Heisenberg network of six spins with a staggered mode

With Pauli matrices X, Y, Z, and no cut-off on the quanta, whose energy is the unit,
H = h + a†a + gV(a + a†), g = 0.2,
h = 0.5(X₁X₂ + Y₁Y₂ + Z₁Z₂ + X₂X₃ + Y₂Y₃ + Z₂Z₃ + X₂X₅ + Y₂Y₅ + Z₂Z₅ + X₂X₆ + Y₂Y₆ + Z₂Z₆ + X₃X₄ + Y₃Y₄ + Z₃Z₄ + X₄X₅ + Y₄Y₅ + Z₄Z₅ + X₄X₆ + Y₄Y₆ + Z₄Z₆ + X₅X₆ + Y₅Y₆ + Z₅Z₆),
V = Z₁ − Z₂ + Z₃ − Z₄ + Z₅ + Z₆.
Enclose the lowest energy E.

Bounds are rounded outwards (lower ones down, upper ones up). Gaps come from the printed numbers.

h has the lowest level −4.946. With |A|² = A†A, dropping |a + gV|² leaves h − 0.04V² ≥ −5.935, where
V² = 6 − 2(Z₁Z₂ − Z₁Z₃ + Z₁Z₄ − Z₁Z₅ − Z₁Z₆ + Z₂Z₃ − Z₂Z₄ + Z₂Z₅ + Z₂Z₆ + Z₃Z₄ − Z₃Z₅ − Z₃Z₆ + Z₄Z₅ + Z₄Z₆ − Z₅Z₆).
The bound ignores the commutators
C = [h, V] = 2i(X₁Y₂ − Y₁X₂ − X₂Y₃ + Y₂X₃ − X₂Y₅ + Y₂X₅ − X₂Y₆ + Y₂X₆ + X₃Y₄ − Y₃X₄ − X₄Y₅ + Y₄X₅ − X₄Y₆ + Y₄X₆),
D = [V, C] = −8(X₁X₂ + Y₁Y₂ + X₂X₃ + Y₂Y₃ + X₂X₅ + Y₂Y₅ + X₂X₆ + Y₂Y₆ + X₃X₄ + Y₃Y₄ + X₄X₅ + Y₄Y₅ + X₄X₆ + Y₄Y₆),
C†C = 56 − 8(Z₁Z₂ − X₁X₃ − Y₁Y₃ − X₁X₅ − Y₁Y₅ − X₁X₆ − Y₁Y₆ + Z₂Z₃ + Z₂Z₅ + Z₂Z₆ + Z₃Z₄ + Z₄Z₅ + Z₄Z₆) + 24(X₂X₄ + Y₂Y₄) + 16(X₃X₅ + Y₃Y₅ + X₃X₆ + Y₃Y₆ + X₅X₆ + Y₅Y₆) + 8(X₁Y₂X₃Y₄ − X₁Y₂Y₃X₄ − Y₁X₂X₃Y₄ + Y₁X₂Y₃X₄ − X₁Y₂X₄Y₅ + X₁Y₂Y₄X₅ + Y₁X₂X₄Y₅ − Y₁X₂Y₄X₅ − X₁Y₂X₄Y₆ + X₁Y₂Y₄X₆ + Y₁X₂X₄Y₆ − Y₁X₂Y₄X₆ − X₂X₃Y₄Y₅ − X₂Y₃Y₄X₅ − Y₂X₃X₄Y₅ − Y₂Y₃X₄X₅ − X₂X₃Y₄Y₆ − X₂Y₃Y₄X₆ − Y₂X₃X₄Y₆ − Y₂Y₃X₄X₆ − X₂Y₄X₅Y₆ − X₂Y₄Y₅X₆ − Y₂X₄X₅Y₆ − Y₂X₄Y₅X₆) + 16(X₂Y₃X₄Y₅ + Y₂X₃Y₄X₅ + X₂Y₃X₄Y₆ + Y₂X₃Y₄X₆ + X₂X₄Y₅Y₆ + Y₂Y₄X₅X₆).

Eigenstates have ⟨[H, Va]⟩ = ⟨(C − V)a − gV²⟩ = 0. Adding cg times this and its adjoint turns the square into |a + g(1 − c)V − gcC|², and leaves h − g²[(1 + c²)V² − c(1 − c)D + c²C†C]. Its lowest level, a lower bound on E for any c, is at least −5.862 at c = 0.05, −5.826 at 0.1, −5.825 at 0.15, −5.861 at 0.2 and −5.936 at 0.25 (near the best of eleven values tried, 10 ms in all). For c = 0.15 the operator is
h − 0.0409V² + 0.0051D − 0.0009C†C.

The adiabatic bound works with the coordinate q = (a + a†)/2 instead. The zero-point energy of an oscillator of frequency κ gives a†a ≥ (1 − κ²)q² − (1 − κ)/2, and what is left can be minimized at each q. The lowest level of h + 0.4qV is concave in q, so it lies above its chords, and its slope is at most 2.4 in size. At q = 0, ±0.2, …, ±1.4 it is at least −4.946, −5.269, −5.613, −5.976, −6.355, −6.746, −7.148, −7.558. With κ = 0.2 the worst piece is −4.736 − 2.01q + 0.96q² − 0.4, at q ≈ 1.047, so E ≥ −6.189. A finer and wider grid gives −6.187 at κ = 0.25, and a coherent state at q = 1 gives E ≤ −5.745.

Ritz gives −5.433 with 1 quantum, −5.641 with 2, −5.762 with 4 and −5.775723 with 8. From below, E ≥ x if every 64×64 pivot Fₙ = h + n − x − (n + 1)g²VFₙ₊₁⁻¹V is positive, where a completed square shows Fₙ ≥ n/2 for large n. With that and Ritz at 20 quanta, E is in [−5.7757413, −5.7757412] (60 ms). Relative to the shift from h's level (≈ 0.830) the gaps are 19% (square), 5.9% (commutator) and 50% (adiabatic).

uncertified means | h | V² | D | C†C
lowest level at c = 0 | −4.86 | 26.79 | 45.05 | 96.53
at c = 0.15 | −4.81 | 27.98 | 42.19 | 99.73
Ritz state, with ⟨a†a⟩ ≈ 0.96 | −4.77 | 28.15 | 41.29 | 103.51

As g varies, with the lower bounds on the left:
g | square | commutator (c) | adiabatic (κ) | E | coherent state
0.05 | −5.003 | −4.993 (0.15) | −5.157 (0.8) | [−4.989, −4.988] | −4.984
0.1 | −5.177 | −5.139 (0.15) | −5.412 (0.6) | [−5.123, −5.122] | −5.108
0.15 | −5.481 | −5.405 (0.15) | −5.740 (0.4) | [−5.374, −5.373] | −5.347
0.2 | −5.935 | −5.825 (0.15) | −6.187 (0.25) | [−5.776, −5.775] | −5.745
0.3 | −7.371 | −7.219 (0.1) | −7.621 (0.1) | [−7.166, −7.165] | −7.141
0.4 | −9.593 | −9.457 (0.05) | −9.879 (0.05) | [−9.404, −9.403] | −9.389